A wire network of six cells at flux 1/5 per square

· · 1 · ·
· 2 1 · ·
3 2 4 5 5
6 2 4 4 ·

Equal digits mark the unit squares of one cell, and thin wires follow the cells' outlines. With f = 1/5 flux quanta per square, bound the lowest eigenvalue λ of (−i d/ds − a)², where a is the vector potential along a wire and junctions are Kirchhoff. In a superconductor, λ sets the Little–Parks shift of Tc.

Bounds are rounded outwards (lower ones down, upper ones up). Percentages come from the printed bounds.

From the picture's lower left corner, the junctions are at A(2, 3), B(1, 2), C(2, 2), D(3, 2), E(0, 1), F(1, 1), G(4, 1), H(1, 0), I(2, 0). A ring of length P whose flux is δ from an integer costs at least (2πδ/P)². Share out each wire's kinetic energy among rings:

cells enclosed | wires | P | flux | level | share | share×level ≥
1 | AC AD CD | 6 | 2/5 | 4π²/225 | 1/2 | 0.0877
2 | AB AC BF CI FH HI | 8 | 3/5 | π²/100 | 1/2 | 0.0493
3 | BE BF EF | 4 | 1/5 | π²/100 | 1/2 | 0.0493
4 | CD CI DG GI | 8 | 3/5 | π²/100 | 1/2 | 0.0493
5 | DG DG′ | 6 | 2/5 | 4π²/225 | 1/2 | 0.0877
6 | EF EH FH | 4 | 1/5 | π²/100 | 1/2 | 0.0493
1, 2, 3, 4, 5, 6 | AB AD BE DG′ EH GI HI | 18 | 12/5 | 4π²/2025 | 1/2 | 0.0097

No wire's shares may exceed 1 in all, and each wire collects share×level from every ring through it. The phase θ is for later.

wire | cells beside it | ℓ | θ = 2πf∫x dy | share used | cost per probability
AB | 2 | 2 | −2π/5 | 1 | 0.0493 + 0.0097 = 0.0590
AC | 1, 2 | 1 | −4π/5 | 1 | 0.0877 + 0.0493 = 0.1370
AD | 1 | 4 | −8π/5 | 1 | 0.0877 + 0.0097 = 0.0974
BE | 3 | 2 | 0 | 1 | 0.0493 + 0.0097 = 0.0590
BF | 2, 3 | 1 | −2π/5 | 1 | 0.0493 + 0.0493 = 0.0986
CD | 1, 4 | 1 | 0 | 1 | 0.0877 + 0.0493 = 0.1370
CI | 2, 4 | 2 | −8π/5 | 1 | 0.0493 + 0.0493 = 0.0986
DG | 4, 5 | 2 | −6π/5 | 1 | 0.0493 + 0.0877 = 0.1370
DG′ | 5 | 4 | −2π | 1 | 0.0877 + 0.0097 = 0.0974
EF | 3, 6 | 1 | 0 | 1 | 0.0493 + 0.0493 = 0.0986
EH | 6 | 2 | 0 | 1 | 0.0493 + 0.0097 = 0.0590
FH | 2, 6 | 1 | −2π/5 | 1 | 0.0493 + 0.0493 = 0.0986
GI | 4 | 3 | −8π/5 | 1 | 0.0493 + 0.0097 = 0.0590
HI | 2 | 1 | 0 | 1 | 0.0493 + 0.0097 = 0.0590

The cheapest wire bounds the whole, so λ ≥ 0.0590, set by AB, BE, EH, GI and HI. From above, London's trial state has constant modulus. If its phase winds (0, 1, 0, 1, 0, 0) times around the cells, its loop currents 2πj obey Kirchhoff's equations, with lengths as resistances and winding − flux as the source:

6j₁ − j₂ − j₄ = −2/5
−j₁ + 8j₂ − j₃ − 2j₄ − j₆ = 1 − 3/5
−j₂ + 4j₃ − j₆ = −1/5
−j₁ − 2j₂ + 8j₄ − 2j₅ = 1 − 3/5
−2j₄ + 6j₅ = −2/5
−j₂ − j₃ + 4j₆ = −1/5

Thus j = (−4, 3, −4, 3, −4, −4)/75, and Σj×(right side) = 12/125. Times 4π², over the total length 27, this gives λ ≤ 0.1404. The windings (0, 1, 0, 0, 1, 0) give the next-lowest value, 0.2110.

Solving on each wire gives an exact count. The levels below k² number Σ⌊kℓ/π⌋ plus the negative pivots of the Hermitian matrix with diagonal Σ cot kℓ and off-diagonals −Σexp(iθ)/sin kℓ.

Here every kℓ is below π, so only the pivots count.

k | pivots, A to I | count
0.3593 | 3.94, 4.36, 4.14, 2.58, 4.38, 3.44, 1.48, 3.18, 0.0030 | 0
0.3594 | 3.94, 4.36, 4.14, 2.58, 4.37, 3.43, 1.48, 3.18, −0.00037 | 1

The count gives 0.129096 ≤ λ ≤ 0.129169. The rings reach 46% of that upper bound, and London's exceeds it by 8.7%.

The three methods at this and other fields:

flux f | rings' bound, best shares | λ | London's bound | windings
1/20 | 0.0186 | 0.0303 to 0.0304 | 0.0308 | (0, 0, 0, 0, 0, 0)
1/10 | 0.0392 | 0.0832 to 0.0833 | 0.114 | (0, 0, 0, 1, 0, 0)
1/5 | 0.0618 | 0.129096 to 0.129169 | 0.141 | (0, 1, 0, 1, 0, 0)
3/10 | 0.0654 | 0.150 to 0.151 | 0.185 | (1, 1, 0, 1, 1, 0)
2/5 | 0.0273 | 0.0654 to 0.0655 | 0.182 | (1, 1, 0, 1, 1, 1)
1/2 | 0.0388 | 0.0666 to 0.0667 | 0.225 | (1, 2, 0, 1, 1, 1)